Casimir bounds for Ni₈ as a triply bridged double cubane

All 8 sites are Ni²⁺ (s = 1). H = Σ J Sᵢ·Sⱼ over 15 bonds (model values, cm⁻¹):
J = 4 on 1–2, 1–3, 1–4, 2–3, 2–4, 3–4, 5–6, 5–7, 5–8, 6–7, 6–8, 7–8
J = −4 on 2–7, 3–6, 4–5
Bound E₀, the lowest of its 6561 energies, by splitting H into solvable pieces.

Bounds are rounded outwards (lower ones down, upper ones up). Gaps, the slack and its shares come from the printed numbers.

If H is a sum of pieces, E₀ is at least the sum of their lowest eigenvalues. S(A) sums the spins on the sites A, so S(A)² = Σ s(s+1) + 2Σ Sᵢ·Sⱼ. Two such spins of sizes a and b, coupled to c (written a ⊗ b → c), have S(A)·S(B) = [c(c+1) − a(a+1) − b(b+1)]/2. Images are under the 12 symmetries generated by (3 4)(5 6), (2 3)(6 7) and (1 8)(2 5)(3 6)(4 7).

Minimizing each bond, E₀ ≥ −12×4×1×(1 + 1) − 3×4×1×1 = −108. That would need S₁·S(2,3,4) = −3×2 = −6, below its minimum −4.

A star is a site with some of its neighbours. A linear program shares the couplings among stars:
  2 S₁·S(2,3,4) ≥ −2×1×(3 + 1) = −8; likewise S₈·S(5,6,7)
  2 S₂·S(1,3,4) ≥ −2×1×(3 + 1) = −8; likewise S₃·S(1,2,4), S₄·S(1,2,3), S₅·S(6,7,8), S₆·S(5,7,8) and S₇·S(5,6,8)
  −4 S₂·S₇ ≥ −4×1×1 = −4; likewise S₃·S₆ and S₄·S₅
Pairs in several pieces get their full J: 2×2 = 4 on 1–2, 2–3 (and pairs equivalent by symmetry). So E₀ ≥ −2×8 − 6×8 − 3×4 = −76. No weights do better: ⟨Sᵢ·Sⱼ⟩ = −4/3 on 1–2, 1–3, 1–4, 2–3, 2–4, 3–4, 5–6, 5–7, 5–8, 6–7, 6–8, 7–8; 1 on 2–7, 3–6, 4–5 obeys all such inequalities at this energy. But it makes S(1,2,3,4)² = 8 + 2×(−6×4/3) = −8, below its minimum 0.

Adding triangles and tetrahedra:
  2 S(1,2,3,4)² ≥ 0; likewise S(5,6,7,8)²
  −4 S₂·S₇ ≥ −4×1×1 = −4; likewise S₃·S₆ and S₄·S₅
Subtract the squares' s(s+1) terms, 16×2 = 32. So E₀ ≥ −3×4 − 32 = −44. Bicliques such as S(1,2)·S(3,4) gain nothing.

Any state's mean energy bounds E₀ from above. A collinear state with 3, 4, 5, 6 down frustrates 1–2, 3–4, 5–6, 7–8 and gives −11×4 + 4×4 = −28. In a coupled state Sᵢ acts as gᵢS(A) (projection theorem), with g = 1 at first. Joining A to B adds the energy K times the product S(A)·S(B), where K = Σ J gᵢgⱼ over the bonds between them:
  Align S(1,3,6) to 3: g = 1/3, inner bonds 4×1 − 4×1 = 0.
  Align S(2,5,7) to 3: g = 1/3, inner bonds −4×1 + 4×1 = 0.
  S(1,3,6) with S₄, 3 ⊗ 1 → 2: product (6 − 12 − 2)/2 = −4, K = 2×4×(1/3) = 8/3, energy −32/3; g scales by (12 − 4)/6 = 4/3 and −1/3.
  S(1,3,4,6) with S₈, 2 ⊗ 1 → 3: product (12 − 6 − 2)/2 = 2, K = 4×(4/9) = 16/9, energy 32/9; g scales by (6 + 2)/12 = 2/3 and 1/3.
  S(1,3,4,6,8) with S(2,5,7), 3 ⊗ 3 → 0: product (0 − 12 − 12)/2 = −12, K = 4×4×(8/27)×(1/3) + 4×(−2/9)×(1/3) − 4×(−2/9)×(1/3) + 2×4×(1/3)×(1/3) = 200/81, energy −800/27.
So E₀ ≤ −32/3 + 32/9 − 800/27 = −992/27, with S = 0.

method | certified E₀ | relative gap to −39.469
15 bonds | ≥ −108.000 | 174%
+ 74 stars | ≥ −76.000 | 93%
+ 10 triangles and tetrahedra | ≥ −44.000 | 11%
+ 9 bicliques | ≥ −44.000 | 11%
+ mixtures of S(A)², S(B)², S(A)·S(B) (<0.1 s) | ≥ −44.000 | 11%
SDP, ⟨O†O⟩ ≥ 0 for O linear in the spins (6 moments, <0.1 s) | ≥ −56.001 | 42%
SDP, O quadratic (59 moments, <0.1 s) | ≥ −39.873 | 1.0%
collinear | ≤ −28.000 | 29%
coupled | ≤ −36.740 | 6.9%
diagonalization (blocks ≤ 280, <0.1 s) | −39.470 to −39.469 | 0

Uncertified ⟨Sᵢ·Sⱼ⟩, averaged over images, in the ground state (coupled state in brackets): −0.631 (−0.549) on 1–2, −0.585 (−0.500) on 2–3, 0.858 (0.963) on 2–7. The last split's slack, −39.469 + 44 = 4.531, divides among its pieces by how far their means in that state (from unrounded correlations) exceed their minima:
piece | mean | minimum | share with images
2 S(1,2,3,4)² | 1.41 | 0 | 62%
−4 S₂·S₇ | −3.43 | −4 | 38%

Diagonalization finds S = 0 for the ground state. It puts other total spins, led by 1, above −37.137, so at least 2.332 cm⁻¹ higher.